Frustrating spins 5/2 on a centred tetrahedron

All 5 sites have spin s = 5/2. H = Σ J Sᵢ·Sⱼ over 10 bonds:
J = 4 on 1–5, 2–5, 3–5
J = 1 on 1–4, 2–4, 3–4
J = x on 1–2, 1–3, 2–3, 4–5
As x rises from 0, bound the first point x* at which the ground state's total spin changes.

Bounds are rounded outwards (lower ones down, upper ones up), and the intercepts and slopes of the states' lines are rounded up. Percentages come from the printed bounds.

Write H = A + xB. For x ≤ 0, Lieb–Mattis applies to the sublattices {1,2,3} and {4,5}, of spins 3×5/2 = 15/2 and 2×5/2 = 5, so S = 5/2. Let E be the lowest energy with S = 5/2, and F that of the other 12 sectors. Certified diagonalization (<0.1 s) gives, at x = 0:
S | multiplets | energy ≥ | slope ⟨B⟩ ≤
1/2 | 45 | −81.251 | 11.001
3/2 | 84 | −93.751 | 17.501
5/2 | 111 | −106.251 | 25.001
7/2 | 120 | −101.546 | 24.018
9/2 | 115 | −95.445 | 22.680
11/2 | 100 | −87.897 | 20.906
The 7 sectors left out have energy ≥ −78.817.

Split B into solvable pieces, with S(…) summing spins:
  0.5 S(1,2,3)² ≥ 0.5×(1/2)×(3/2) = 0.375
  S₄·S₅ ≥ −(5/2)×(5/2 + 1) = −8.75
Subtract the squares' s(s+1) terms, 1.5×8.75 = 13.125. So B ≥ 0.375 − 8.75 − 13.125 = −21.5. By Weyl, F ≥ −101.546 − 21.5x while E's state at x = 0 gives E ≤ −106.249 + 25.001x, so x* ≥ 4.703/46.501 ≥ 0.101.

E and F are concave, so they lie above their chords and below their states' lines ⟨A⟩ + x⟨B⟩. The spin holds while one of E's lines is under F's chords, and has changed once one of F's lines is under E's chords. A coarse scan first finds the spin changed at x = 2, so start there.
x = 2: E ≥ −58.603 with line −72.063 + 6.731x, and F ≥ −59.251 (S = 1/2) with line −81.249 + 11.001x.
  −106.249 + 25.001x minus F's chord is −4.703 at 0 and 3.004 at 2, so x* ≥ 2×4.703/7.707 ≥ 1.22.
  −81.249 + 11.001x minus E's chord is 25.002 at 0 and −0.644 at 2, so x* ≤ 2×25.002/25.646 ≤ 1.95.
x = 1.5: E ≥ −68.751 with line −106.249 + 25.001x, and F ≥ −67.501 (S = 3/2) with line −93.749 + 17.501x.
  [0, 1.5] is safe: at worst, at 1.5, −68.747 < −67.501.
  −106.249 + 25.001x minus F's chord is −1.2465 at 1.5 and 3.004 at 2, so x* ≥ 1.5 + 0.5×1.2465/4.2505 ≥ 1.64.
  −81.249 + 11.001x minus E's chord is 4.0035 at 1.5 and −0.644 at 2, so x* ≤ 1.5 + 0.5×4.0035/4.6475 ≤ 1.94.
x = 1.8: E ≥ −61.251 with line −106.249 + 25.001x, and F ≥ −62.251 (S = 3/2) with line −93.749 + 17.501x.
  −106.249 + 25.001x minus F's chord is −1.2465 at 1.5 and 1.0038 at 1.8, so x* ≥ 1.5 + 0.3×1.2465/2.2503 ≥ 1.6661.
  −93.749 + 17.501x minus E's chord is 1.2535 at 1.5 and −0.9962 at 1.8, so x* ≤ 1.5 + 0.3×1.2535/2.2497 ≤ 1.6672.

So 1.6661 ≤ x* ≤ 1.6672. The width is 0.066% of the lower end, and Weyl's bound reached 6.1% of that end. To first order in x, S = 3/2 would cross at (−93.751 + 106.251)/(25.001 − 17.501) ≈ 1.67. Classical spins start to cant near 1.67. Further diagonalization finds a ground state with S = 3/2 at x = 1.68; S = 1/2 at x = 2; S = 5/2 at x = 3; S = 1/2 at x = 5 and 10.